Two qubits with XX coupling, and one mode with transverse coupling

With Pauli matrices X, Y, Z and an untruncated oscillator a, in units of a's quantum,
H = 1.5(Z₁ + Z₂) − 0.5X₁X₂ + a†a + (0.8X₁ + 0.4X₂)(a + a†).
Bound the ground energy E from below, by sums of squares and by constraints on the ground state's moments.

Bounds are rounded outwards (lower ones down, upper ones up). Gaps and percentages come from the printed numbers, unless stated otherwise.

H is real and commutes with Z₁Z₂(−1)^(a†a). A Ritz state with up to 12 quanta gives E ≤ −3.38605611, which is S ≈ 0.345 below the uncoupled level at −3.041. Dropping the square A†A with A = 0.8X₁ + 0.4X₂ + a leaves −0.8 + 1.5(Z₁ + Z₂) − 1.14X₁X₂, so E ≥ −4.0093, a gap of 1.8 S.

Any other squares A†A may be dropped too, if what remains acts on the qubits alone. Letting A combine a, a† and qubit operators of the same symmetry gives −3.4416, closing 91% of that gap. Further terms in A, the best pair first, with the runners-up in brackets:
X₁X₂a and X₁X₂a†: −3.3912, 99% closed (in their place, the pair with Z₁Z₂a would reach about −3.3984 and that with Z₁a −3.4013).
Z₂a and Z₂a†: −3.3872, 99.8% closed (in their place, the pair with iX₁Y₂a would reach about −3.3872 and that with Y₁Y₂a −3.3892).

Pruned and rounded, such a certificate is H = R + Σ Qᵢⱼvᵢ†vⱼ, with Q positive semidefinite and given by its lower triangle:
v = (X₁, X₂, iY₂, X₁Z₂, iY₁Z₂, iZ₁Y₂, a, a†, X₁X₂a, X₁X₂a†),
Q = [0.502; 0.273, 0.502; −0.231, −0.258, 0.393; 0.258, 0.231, 0.07, 0.393; 0.124, −0.04, −0.321, −0.258, 0.46; −0.04, 0.124, 0.258, 0.321, −0.441, 0.46; 0.384, 0.128, −0.18, 0.105, 0.173, −0.149, 0.387; 0.016, 0.072, −0.18, −0.105, 0.173, −0.149, 0, 0.113; 0.128, 0.384, −0.105, 0.18, −0.149, 0.173, 0.072, 0, 0.387; 0.072, 0.016, 0.105, 0.18, −0.149, 0.173, 0, −0.072, 0, 0.113].
Expanding reproduces H's terms with oscillators, here up to adjoints:
X₁a: 0.384 + 0.016 + 0.384 + 0.016 = 0.8
X₂a: 0.128 + 0.072 + 0.128 + 0.072 = 0.4
a†a: 0.387 + 0.113 + 0.387 + 0.113 = 1
iY₂a: 0.18 − 0.18 + 0.18 − 0.18 = 0
X₁Z₂a: 0.105 − 0.105 + 0.105 − 0.105 = 0
iY₁Z₂a: −0.173 + 0.173 − 0.173 + 0.173 = 0
iZ₁Y₂a: 0.149 − 0.149 + 0.149 − 0.149 = 0
X₁X₂a†a: 2·0.072 − 2·0.072 = 0
What remains is R = −2.936 + 0.468(Z₁ + Z₂) − 0.16(X₁X₂ − Y₁Y₂) + 0.496Z₁Z₂, whose lowest eigenvalue gives E ≥ −3.432. This short version closes 93% of the first gap.

Allowing every A that is linear in the oscillator is the same as minimizing ⟨H⟩ over moments of degree 2 with all ⟨A†A⟩ ≥ 0, and gives −3.38662. An eigenstate also has ⟨[H, O]⟩ = 0, which that optimum violates. Of the most violated cases, these four gain most, with shares from unrounded bounds:
[H, X₁Z₂a] = −0.8Z₂ − 0.4iX₁Y₂ + iY₂a − X₁Z₂a + 3iY₁Z₂a − 0.8i(X₁Y₂a² + X₁Y₂a†a) has the mean −0.038. Imposed alone, it closes 37% of what is left.
[H, X₁X₂a²] = −0.8X₁a − 1.6X₂a − 2X₁X₂a² + 3i(X₁Y₂a² + Y₁X₂a²) has the mean 0.13. Imposed alone, it closes 36% of what is left.
[H, Z₁X₂a] = −0.4Z₁ − 0.8iY₁X₂ + iY₁a − Z₁X₂a + 3iZ₁Y₂a − 1.6i(Y₁X₂a² + Y₁X₂a†a) has the mean −0.041. Imposed alone, it closes 30% of what is left.
[H, iY₂a] = −0.4Z₂ − 0.8iX₁Y₂ + 3X₂a − iY₂a + X₁Z₂a − 0.8(Z₂a² + Z₂a†a) has the mean 0.041. Imposed alone, it closes 18% of what is left.
A ground state has ⟨O†[H, O]⟩ ≥ 0 as well, since O cannot lower its energy. One case limits the fourth moment:
O = a²: ⟨1.6X₁a†²a + 0.8X₂a†²a + 2a†²a²⟩ ≤ 0.

In the table O runs over the products whose commutator fits the degree, and ⟨Oᵢ†[H, Oⱼ]⟩ is a positive matrix.
constraints | moments | lower bound | gap/S | time
degree 2: squares | 27 | −3.38662 | 0.0016 | 9 ms
and [H, O] | 27 | −3.386077 | 6.1e-5 | 10 ms
and O†[H, O] | 27 | −3.386073 | 4.9e-5 | 20 ms
degree 4: squares alone | 65 | −3.38662 | 0.0016 | 20 ms
and O†[H, O] for O = a² | 65 | −3.38623 | 5.0e-4 | 20 ms
and [H, O] | 65 | −3.386067 | 3.2e-5 | 20 ms
and O†[H, O] | 65 | −3.38605617* | 1.7e-7 | 70 ms
*Proved, but the solver was too inaccurate to tell whether these constraints give more.
Squares of degree 4 alone gain nothing, as their quartic terms cannot cancel. The solver's residuals are bounded with the ground state's ‖aᵏψ‖ ≤ 1.2ᵏ, which follows from taking those powers for O. Maximizing ⟨H⟩ under the last row's constraints gives E ≤ −3.3860560 with no trial state.

With ⟨H⟩ held below the Ritz bound, the sixth row encloses these moments of the equal mixture of ground states:
moment | first row's optimum (uncertified) | proved
⟨Z₁⟩ | −0.798 | [−0.8032, −0.8029]
⟨Z₂⟩ | −0.886 | [−0.8868, −0.8866]
⟨X₁X₂⟩ | 0.355 | [0.3477, 0.3480]
⟨X₁a⟩ | −0.451 | [−0.4397, −0.4393]
⟨X₂a⟩ | −0.347 | [−0.3433, −0.3430]
⟨a²⟩ | 0.499 | [0.4887, 0.4891]
⟨a†a⟩ | 0.317 | [0.3000, 0.3005]